Bounds on ground-state correlations in the t–J model on a chain with 10-rings and six sites per cell at n = 3/4

Spin-½ electrons move on an infinite one-dimensional lattice with sites A, B, C, D, E and F in each cell, and the operators c are projected so that no site is doubly occupied. Each cell's bonds, with the far end's cell offset in brackets, are of three types:
  α: A–E, B–E, A–C(1), C–B(1)
  β: C–D, E–F
  γ: D–F
Coordination numbers are 2 for A, B, D and F, and 3 for C and E.

  H = Σ_bonds [−t T_ij + J(S_i·S_j − (1/4) n_i n_j)],

with T_ij = Σ_σ (c†_iσ c_jσ + h.c.), n_i = n_i↑ + n_i↓ and S_i the spin at i. Here t = 1 and J = 2. There are n = 3/4 electrons per site, or 9/2 per cell, and e is the ground-state energy per site. What can be proved about ⟨S(C0)·S(D0)⟩ and ⟨n(D0)⟩ and about other local means, in any ground state averaged over the translations and point symmetries of H? Sites are named by position, so B1 is site B of cell 1.

Bounds and proved ranges are rounded outwards (lower ends down, upper ends up), and a tiny safety margin can shift even round values. Percentages and ratios come from the printed numbers.

Averaging also over spin rotations changes none of the means bounded here. The state's expectation values (moments) have the given density, and obey four more kinds of constraint. Minimizing and maximizing a mean over all symmetric moments that do so is a semidefinite program, whose dual certifies the range.

Positivity: ⟨O†O⟩ ≥ 0 for every O on one bond, and for all linear combinations of the following. Operators are taken from windows: those of radius 0 to 7, counted in bonds, around the site D0 hold 1, 3, 6, 10, 16, 22, 28 and 34 sites. The largest supplies c_i. That of radius 2 supplies S_i; n_i; c†_i c_j; c_i c_j; ñ_i c_j; S_i c_j; S_i S_j; S_i c_l; ñ_i c_l. Here a pair i, j is a bond; l is two bonds from i; ñ_i = n_i − 2/3. Adjoints and all spin components are included. Positivity is also imposed for all O on the sites A0 D0 E0 F0. These involve 796 moments and give e ≥ −1.389.

Energy: a ground state lies below every trial state. Uncorrelated sites, filled at random, have energy −21/64. A Fermi sea with one fixed spin direction on each site in a quadrupled cell (a net spin of 0.12 per site, densities that differ by up to 0.67 on equivalent sites) gives e ≤ −0.920. Matrix-product states of bond dimension 16, 40 and 100 give e ≤ −1.245, −1.271 and −1.281. So the moments' energy is held below −1.281.

Stationarity: ⟨[H, O]⟩ = 0 for every number-conserving O. A search among O of low degree gave 23 independent equations with no new moments, raising the bound to −1.388. Examples follow. We write S_ij = ½ c†_i σ c_j + h.c. (σ being the Pauli matrices).
O = Σ_σ c†_iσ c_jσ − h.c., with i = E0, j = A0, gives after merging equivalent terms
  −2⟨n(A0)⟩ + 2⟨n(E0)⟩ − ⟨T(A0,B0)⟩ − ⟨T(A0,F0)⟩ + ⟨T(E0,C1)⟩ − 0.5⟨n(A0) T(B0,E0)⟩ + 0.5⟨n(E0) T(A0,B0)⟩ + 2⟨S(A0)·S(B0,E0)⟩ − 2⟨S(E0)·S(A0,B0)⟩ + 0.5⟨n(E0) T(A0,F0)⟩ − 0.5⟨n(F0) T(A0,E0)⟩ − 2⟨S(E0)·S(A0,F0)⟩ + 2⟨S(F0)·S(A0,E0)⟩ − 0.5⟨n(A0) T(E0,C1)⟩ + 0.5⟨n(E0) T(A0,C1)⟩ + 2⟨S(A0)·S(E0,C1)⟩ − 2⟨S(E0)·S(A0,C1)⟩ = 0.
Without stationarity, the moments found at the lowest and highest ⟨S(C0)·S(D0)⟩ make it 0.45 and −0.12.
O = Σ_σ c†_iσ c_jσ − h.c., with i = D0, j = C0, gives after merging equivalent terms
  −2⟨n(C0)⟩ + 2⟨n(D0)⟩ − ⟨T(C0,F0)⟩ + 2⟨T(D0,B1)⟩ + 0.5⟨n(D0) T(C0,F0)⟩ − 0.5⟨n(F0) T(C0,D0)⟩ − 2⟨S(D0)·S(C0,F0)⟩ + 2⟨S(F0)·S(C0,D0)⟩ − ⟨n(C0) T(D0,B1)⟩ + ⟨n(B1) T(C0,D0)⟩ + 4⟨S(C0)·S(D0,B1)⟩ − 4⟨S(B1)·S(C0,D0)⟩ = 0.
From the best trial state's unrounded means these terms are about −1.60298, 1.49936, −0.17278, 0.30374, 0.07125, −0.13729, 0.32180, −0.22998, −0.10575, 0.23678, −0.51060 and 0.32432, with sum −0.00213. Without stationarity, the moments found at the lowest and highest ⟨S(C0)·S(D0)⟩ make it 0.02 and −0.004.

Stability: the state is a ground state of H − μN for some chemical potential μ, so ⟨O†[H − μN, O]⟩ ≥ 0. This is imposed for linear combinations of one-site operators from the window of radius 2. Since μ is unknown, they have to conserve N. For Hermitian O it is the sum rule ⟨[O, [H, O]]⟩ ≥ 0:
  O = n(C0) gives ⟨T(C0,D0)⟩ + 2⟨T(C0,B1)⟩ ≥ 0;
  O = Sᶻ(C0) gives 0.25⟨T(C0,D0)⟩ − (4/3)⟨S(C0)·S(D0)⟩ + 0.5⟨T(C0,B1)⟩ − (8/3)⟨S(C0)·S(B1)⟩ ≥ 0.

The table has the proved ranges as constraints are added, and then as some are weakened again.
constraints | ⟨S(C0)·S(D0)⟩ | ⟨n(D0)⟩ | seconds
single bonds and energy | −0.750 to 0.179 | 0.249 to 1.000 | 0.1
positivity and energy | −0.507 to 0.044 | 0.355 to 1.000 | 4
+ stationarity | −0.494 to 0.041 | 0.387 to 0.993 | 4
+ stability | −0.494 to 0.041 | 0.387 to 0.993 | 4
all four, with the mean-field ceiling −0.920 | −0.707 to 0.108 | 0.300 to 0.999 | 4
no energy ceiling | −0.708 to 0.108 | 0.300 to 1.000 | 4
no energy ceiling and no stability | −0.708 to 0.239 | 0.299 to 1.000 | 3
For ⟨S(C0)·S(D0)⟩, stationarity narrows the range by 2.9%. With no ceiling it is 1.5 times as wide, and there stability cuts 14% of the range. For ⟨n(D0)⟩, stationarity narrows the range by 6.0%. With no ceiling it is 1.2 times as wide.

With all constraints, the proved ranges are these, beside uncertified values.
mean | bonds apart | proved range | best trial state | mean field
⟨n(D0)⟩ | 0 | 0.387 to 0.993 | 0.750 | 0.776
⟨n(B0)⟩ | 0 | 0.398 to 0.972 | 0.699 | 0.663
⟨n(C0)⟩ | 0 | 0.618 to 0.940 | 0.801 | 0.812
⟨T(C0,D0)⟩ | 1 | −0.001 to 0.582 | 0.319 | 0.121
⟨T(D0,F0)⟩ | 1 | −0.126 to 0.941 | 0.415 | 0.377
⟨T(C0,B1)⟩ | 1 | 0.058 to 0.624 | 0.353 | 0.291
⟨T(C0,F0)⟩ | 2 | −0.365 to 0.452 | 0.173 | −0.031
⟨S(C0)·S(D0)⟩ | 1 | −0.494 to 0.041 | −0.230 | −0.147
⟨S(C0)·S(B1)⟩ | 1 | −0.431 to −0.093 | −0.226 | −0.110
⟨S(D0)·S(F0)⟩ | 1 | −0.714 to 0.072 | −0.291 | −0.111
⟨S(D0)·S(B1)⟩ | 2 | −0.154 to 0.149 | 0.035 | 0.097
⟨n(C0) n(D0)⟩ | 1 | 0.285 to 0.858 | 0.581 | 0.650
⟨n(D0) n(F0)⟩ | 1 | 0.032 to 0.986 | 0.525 | 0.557
⟨n(C0) n(B1)⟩ | 1 | 0.268 to 0.869 | 0.536 | 0.559
⟨n(C0) n(F0)⟩ | 2 | 0.322 to 0.860 | 0.583 | 0.613
⟨n(A0) n(B2)⟩ | 2 | 0.023 to 0.956 | 0.459 | 0.550

The sign of the spin correlation is antiferromagnetic for ⟨S(C0)·S(B1)⟩, and left open for ⟨S(C0)·S(D0)⟩, ⟨S(D0)·S(F0)⟩ and ⟨S(D0)·S(B1)⟩. The ranges exclude none of the mean-field values. The energy itself is known to 11% of the 0.953 gained over the uncorrelated sites: −1.388 ≤ e ≤ −1.281.